A conformal image of the disc, of degree 13 and with twofold symmetry

The region is the image of |z| < 1 under f = z + z³/3 + 3z⁵/20 + z⁷/14 + z⁹/18 + z¹¹/22 + z¹³/52. Bound the lowest eigenvalue λ of the continuum −∇² with a hard wall.

Bounds are rounded outwards (lower ones down, upper ones up). Gaps and percentages come from the printed bounds.

Here f′ = 1 + z² + 3z⁴/4 + z⁶/2 + z⁸/2 + z¹⁰/2 + z¹²/4. As (1 − z²)f′ = 1 − z⁴/4 − z⁶/4 − z¹²/4 − z¹⁴/4 has a positive real part, f is close-to-convex and so one-to-one (Kaplan). Pulled back to the disc, with z = r exp(iθ), the problem is −∇²ψ = λ|f′|²ψ. The area is π(1 + 1/3 + 9/80 + 1/28 + 1/36 + 1/44 + 1/208) ≤ 1.53687π, so with j = 2.4048255…, Faber–Krahn gives λ ≥ j²/1.53687 ≥ 3.762. The trial state 1 − r² gives λ ≤ 1/(1/6 + 1/60 + 3/1120 + 1/2016 + 1/3960 + 1/6864 + 1/43680) ≤ 5.350. The torsion function solves −∇²w₁ = |f′|² term by term:

source | term of w₁ | ∫source×w₁/π
1 | (1 − r²)/4 | 0.152891
r⁴ | (1 − r⁶)/36 | 0.027286
9r⁸/16 | 9(1 − r¹⁰)/1600 | 0.006363
r¹²/4 | (1 − r¹⁴)/784 | 0.001549
r¹⁶/4 | (1 − r¹⁸)/1296 | 0.000979
r²⁰/4 | (1 − r²²)/1936 | 0.000675
r²⁴/16 | (1 − r²⁶)/10816 | 0.000123
2r² × cos 2θ | (r² − r⁴)/6 × cos 2θ | 0.020065
3r⁶/2 × cos 2θ | (r² − r⁸)/40 × cos 2θ | 0.006315
3r¹⁰/4 × cos 2θ | 3(r² − r¹²)/560 × cos 2θ | 0.001743
r¹⁴/2 × cos 2θ | (r² − r¹⁶)/504 × cos 2θ | 0.000738
r¹⁸/2 × cos 2θ | (r² − r²⁰)/792 × cos 2θ | 0.000511
r²²/4 × cos 2θ | (r² − r²⁴)/2288 × cos 2θ | 0.000187
3r⁴/2 × cos 4θ | 3(r⁴ − r⁶)/40 × cos 4θ | 0.003051
r⁸ × cos 4θ | (r⁴ − r¹⁰)/84 × cos 4θ | 0.001128
3r¹²/4 × cos 4θ | (r⁴ − r¹⁴)/240 × cos 4θ | 0.000539
r¹⁶/2 × cos 4θ | (r⁴ − r¹⁸)/616 × cos 4θ | 0.000249
r²⁰/4 × cos 4θ | (r⁴ − r²²)/1872 × cos 4θ | 0.000092
r⁶ × cos 6θ | (r⁶ − r⁸)/28 × cos 6θ | 0.000643
r¹⁰ × cos 6θ | (r⁶ − r¹²)/108 × cos 6θ | 0.000411
3r¹⁴/4 × cos 6θ | 3(r⁶ − r¹⁶)/880 × cos 6θ | 0.000215
r¹⁸/4 × cos 6θ | (r⁶ − r²⁰)/1456 × cos 6θ | 0.000053
r⁸ × cos 8θ | (r⁸ − r¹⁰)/36 × cos 8θ | 0.000288
r¹² × cos 8θ | (r⁸ − r¹⁴)/132 × cos 8θ | 0.000199
3r¹⁶/8 × cos 8θ | 3(r⁸ − r¹⁸)/2080 × cos 8θ | 0.000055
r¹⁰ × cos 10θ | (r¹⁰ − r¹²)/44 × cos 10θ | 0.000117
r¹⁴/2 × cos 10θ | (r¹⁰ − r¹⁶)/312 × cos 10θ | 0.000043
r¹²/2 × cos 12θ | (r¹² − r¹⁴)/104 × cos 12θ | 0.000013

The last column adds up to m₁ ≤ 0.22653. The disc with the same torsional rigidity πm₁ has a lower level (Kohler-Jobin), so λ ≥ j²/√(8m₁) ≥ 4.2959. Iterate −∇²wₙ₊₁ = |f′|²wₙ exactly, with mₙ = ∫|f′|²wₙ/π and m₀ = area/π. Then wₙ has the energy m₂ₙ₋₁/m₂ₙ, an upper bound, and the variance m₂ₙ₋₂/m₂ₙ − (m₂ₙ₋₁/m₂ₙ)². From below, Payne–Rayner's (∫ψ)² ≥ (4π/λ)∫ψ² gives λ²ⁿ⁺¹ ≥ 4/m₂ₙ, and Temple can use λ₂ ≥ 7.52, twice Faber–Krahn's bound (Krahn–Szegő).

n | m₂ₙ₋₁ | m₂ₙ | variance | Payne–Rayner | Temple | upper | Temple's gap/upper | time so far
1 | 0.22652128 | 0.044124981 | 8.476 | 4.4921 | 1.581 | 5.134 | 69% | 10 ms
2 | 0.0088963686 | 0.0018082089 | 0.196 | 4.6661 | 4.844 | 4.920 | 1.5% | 70 ms
3 | 0.00036844223 | 7.5139750×10⁻⁵ | 0.02102 | 4.7333 | 4.8953 | 4.90343 | 0.17% | 0.2 s

The best mixtures of the first two, three and four iterates put λ in [4.862, 4.909], [4.8997, 4.9010] and [4.900898, 4.900903]. Against the last upper bound, Faber–Krahn is 23% too low, and Kohler-Jobin 12%.